Four strictly correlated electrons in an exponential dot

In the continuous plane, four electrons have a density ρ ∝ exp(−2r). Pairs at distance d repel with w = exp(−d/2)/d. V is the least mean repulsion of any plan, a joint distribution of the 4 positions with density ρ.

Bounds on V are rounded outwards (lower ones down, upper ones up), and percentages come from the printed numbers.

A first bound uses only ∫r²ρ = 4·1.5 = 6. As Σ_{i<j} d² = 4Σ|r_i|² − |Σr_i|², the mean d² of the 6 pairs is at most (2/3)·6 = 4, and since w is falling and convex in d², V is at least 6 times w at that d²: V ≥ 1.10.

Upper bounds. The mean number N(r) within r is 1, 2, … at r = 0.481, 0.839, 1.35. Cut ρ into 1600 thin annuli of equal weight, deal them into 400 equally likely configurations, optimize each one's angles and rotate it at random. Placing electrons at N(r) = t, 1 + t, 2 + t, … for 0 < t < 1 gives V ≤ 2.134272, the zigzag t, 2 − t, 2 + t, 4 − t gives 2.039480, and annealing the deal gives 2.019101 (5 s).

Lower bounds. Suppose w ≥ g = u(r) + u(r′) + Σ_{l≤L} K_l(r, r′) cos lθ at all radii and mutual angles θ, where each kernel K_l is positive semidefinite. Summed over all pairs and self-pairs, its term is a sum of squared multipole moments, which average at least those of ρ (zero for l > 0). So V ≥ 3∫ρu + ½∬ρρK₀ − ½Σ∫ρK_l(r, r). A semidefinite program finds g in 18 radial splines, and interval arithmetic checks it everywhere, lowering it slightly where needed. Gaps to the best plan are relative to its repulsion:
L | unknowns | V ≥ | gap | time | g at r = r′ = 0.84
0 | 171 | 1.631177 | 19% | 6 s | 0.257
1 | 342 | 2.015199 | 0.19% | 6 s | 0.440 + 0.220 cos θ
2 | 513 | 2.018810 | 0.014% | 7 s | 0.464 + 0.250 cos θ + 0.018 cos 2θ
3 | 684 | 2.018817 | 0.014% | 8 s | 0.459 + 0.245 cos θ + 0.014 cos 2θ
Terms of g under 0.0005 in size are left out.

So 2.018817 ≤ V ≤ 2.019101. What follows is uncertified.

The bound's derivative approximates the Kantorovich potential v = δV/δρ; a trap −v would balance the repulsion. The last three columns are averages over the best plan, for an electron at r and for the count within r:
r | N(r) | ρ | v − v(2.4) | outward force | distance to nearest neighbour | count's variance
0.18 | 0.20 | 1.8 | 1.98 | 0.83 | 0.95 | 0.16
0.34 | 0.60 | 1.3 | 1.81 | 1.3 | 0.92 | 0.24
0.48 | 1.00 | 0.98 | 1.61 | 1.5 | 0.90 | 0.19
0.62 | 1.41 | 0.74 | 1.40 | 1.5 | 0.92 | 0.24
0.76 | 1.80 | 0.56 | 1.20 | 1.4 | 0.97 | 0.28
0.92 | 2.20 | 0.40 | 0.986 | 1.2 | 1.1 | 0.31
1.1 | 2.58 | 0.28 | 0.779 | 1.1 | 1.1 | 0.25
1.3 | 2.93 | 0.19 | 0.586 | 0.87 | 1.3 | 0.18
1.7 | 3.41 | 0.085 | 0.298 | 0.59 | 1.6 | 0.24
2.4 | 3.81 | 0.021 | 0 | 0.30 | 2.1 | 0.15

How closely the rounded series for g follow w at r = r′ = 0.84:
θ | w | L = 1 | L = 2 | L = 3
15° | 4.087 | 0.653 | 0.721 | 0.708
30° | 1.850 | 0.631 | 0.690 | 0.678
45° | 1.128 | 0.596 | 0.641 | 0.632
60° | 0.782 | 0.550 | 0.580 | 0.575
75° | 0.586 | 0.497 | 0.513 | 0.510
90° | 0.465 | 0.440 | 0.446 | 0.445
105° | 0.385 | 0.383 | 0.384 | 0.383
120° | 0.332 | 0.330 | 0.330 | 0.330
150° | 0.274 | 0.249 | 0.256 | 0.254
180° | 0.257 | 0.220 | 0.232 | 0.228

Each program's dual is a relaxed pair distribution. In any plan 4 + 2⟨Σ_{i<j} cos lθ⟩ is a mean square, but these distributions need to keep it nonnegative only for l ≤ L:
l | L = 1 | L = 2 | L = 3 | plan
1 | 0.5 | 0.5 | 0.5 | 0.5
2 | −2.3 | 0.5 | 0.6 | 0.6
3 | 8 | 5 | 7 | 6
4 | 5 | 5 | 4 | 4
5 | −0.6 | −0.5 | 0.9 | 1.3
6 | 9 | 9 | 6 | 4

Some of the plan's configurations, as radii and angles from the outermost, with their repulsion before rounding:
1.4 at 0°, 1.2 at 130°, 0.87 at 244°, 0.12 at 44°: repulsion 2.06
1.6 at 0°, 1.2 at 144°, 0.71 at 252°, 0.22 at 53°: repulsion 2.05
1.8 at 0°, 1.1 at 155°, 0.61 at 261°, 0.31 at 58°: repulsion 2.03
1.7 at 0°, 1.2 at 170°, 0.50 at 270°, 0.38 at 75°: repulsion 2.04
1.6 at 0°, 1.4 at 178°, 0.45 at 272°, 0.42 at 86°: repulsion 2.04